⁴⁸Cr in the f7/2–p3/2 shell model with pairing and quadrupole forces, spin 0

⁴⁸Cr is modelled as four protons and four neutrons outside an inert ⁴⁰Ca core, in the finite basis of the orbits 0f7/2 and 1p3/2 at ε = 0 and 2.1 MeV. They interact only through isovector pairing of time-reversed states, with G = 0.4 MeV (so that a J = 0 pair in one orbit gains (j + ½)G), and the force −0.06 MeV·(r₁r₂/b²)² P₂(cos θ₁₂) between distinct nucleons, for oscillator orbitals of length b. Bound E, the lowest of the 421 levels with spin I = 0.

Bounds are rounded outwards (lower ones down, upper ones up). Gaps come from the printed numbers, and each set of other percentages is rounded to sum to 100%, counting any unlisted rest.

Diagonal elements of the interaction V, in MeV:
f7/2–f7/2, J = 0…7: −1.89, −0.23, −0.14, −0.01, 0.10, 0.15, 0.10, −0.14
f7/2–p3/2, J = 2…5: −0.17, 0.03, 0.24, −0.30 (T = 0) and −0.18, 0.09, 0.06, 0.14 (T = 1)
p3/2–p3/2, J = 0…3: −1.04, −0.05, 0.15, −0.05
Between J = 0 pairs in f7/2, p3/2, V ≈ [−1.89, −1.44; −1.44, −1.04].

Average over all determinants of protons (f7/2)⁴, neutrons (f7/2)⁴. Pair counts times means of the unrounded V, isospin 0 then 1, are 9·(−0.032) + 19·(−0.016) for f7/2–f7/2. With Σε = 0, this centroid, taken without regard to spin, is −0.59.

H is the sum over 28 pairs of V + (ε₁ + ε₂)/7, whose lowest eigenvalues, with their (J, T), are at least −2.775 (0, 1), −0.318 (1, 0), −0.236 (2, 1) and −0.183 (5, 0). So E ≥ 28·(−2.775) ≥ −77.70. By Yang's bound one pair state holds at most 8·18/(2·24) = 3 pairs, so filling the multiplets gives E ≥ 9·(−2.775) + 9·(−0.318) + 10·(−0.236) ≥ −30.20.

Minimizing ⟨H⟩ over two-body density matrices that obey necessary conditions gives a lower bound. Coupled to good angular momentum, the matrix has 30 entries, with ⟨I²⟩ = 0. D, Q and G require ⟨O†O⟩ ≥ 0 for O = aa, a†a† and a†a, and T1 and T2 require ⟨O†O + OO†⟩ ≥ 0 for a†a†a† and a†a†a, in blocks labelled by the rank and isospin of O. Where a row's optimum clearly violates a block not yet imposed, one is named.
conditions | blocks, largest size | E ≥ | gap | violated eigenvalue | time
D | 12, 3 | −47.79 | 526% | G(1, 0): −1.6 | 10 ms
DQ | 24, 3 | −47.79 | 526% | G(1, 0): −1.6 | 30 ms
DG | 28, 4 | −11.23 | 41% | T2(5/2, 1/2): −0.14 | 40 ms
DQG | 40, 4 | −11.23 | 41% | T2(5/2, 1/2): −0.14 | 40 ms
+T1 | 58, 12 | −11.15 | 40% | T2(9/2, 1/2): −0.13 | 80 ms
+T2 | 79, 34 | −8.35 | 2.9% | – | 0.3 s
From above, diagonalization (19,955 states, 0.9 s) gives −8.13. So −8.35 ≤ E ≤ −8.13 MeV, with the lower bound from the +T2 row, whose own certificate isn't printed. Gaps to that upper bound are shares of 7.54 MeV, the trial state's gain below the centroid.

In the trial state, the DQG certificate's squares make up its gap of 3.10 MeV (D 67%, G 33%). Of its 16 G blocks, these matter most. Listed, from unrounded values, are the lowest eigenvalue at the DQ optimum, the MeV lost if the block is dropped, its squares' value in the trial state, and the main transitions in its leading square (where that is well determined).
block | eigenvalue | loss | value | transitions
(0, 1) | −0.57 | 3.3 | 0.01 | 55% f7/2→f7/2, 45% p3/2→p3/2
(3, 0) | −1.64 | 1.9 | 0.15 | 48% f7/2→f7/2, 41% p3/2→f7/2, 11% f7/2→p3/2
(5, 0) | −1.20 | 1.5 | 0.24 | 61% p3/2→f7/2, 20% f7/2→p3/2, 19% f7/2→f7/2
(7, 0) | −0.84 | 0.38 | 0.08 | 100% f7/2→f7/2
(4, 0) | −1.20 | 0.20 | 0.06 | 79% p3/2→f7/2, 20% f7/2→p3/2
(1, 0) | −1.64 | 0.16 | 0.05 | –
(2, 0) | −1.20 | 0.099 | 0.05 | 70% p3/2→f7/2, 27% f7/2→p3/2
(1, 1) | −1.08 | 0.068 | 0.24 | 51% p3/2→p3/2, 49% f7/2→f7/2

The orbits' occupations (uncertified), and the number of pairs in the fullest J = 0 isotriplet:
optimum | f7/2 | p3/2 | pairs
DQ | 5.81 | 2.19 | 17.32
DQG | 6.74 | 1.26 | 3.58
+T1 | 6.76 | 1.24 | 3.58
+T2 | 7.31 | 0.69 | 3.30
diagonalization | 7.34 | 0.66 | 3.37

With ⟨H⟩ ≤ −8.13 added, the last rung proves that the lowest state has, on average, 6.83 to 7.68 nucleons in f7/2 and 0.32 to 1.17 in p3/2. So f7/2 holds at least 0.32 fewer than the 8 of simple filling.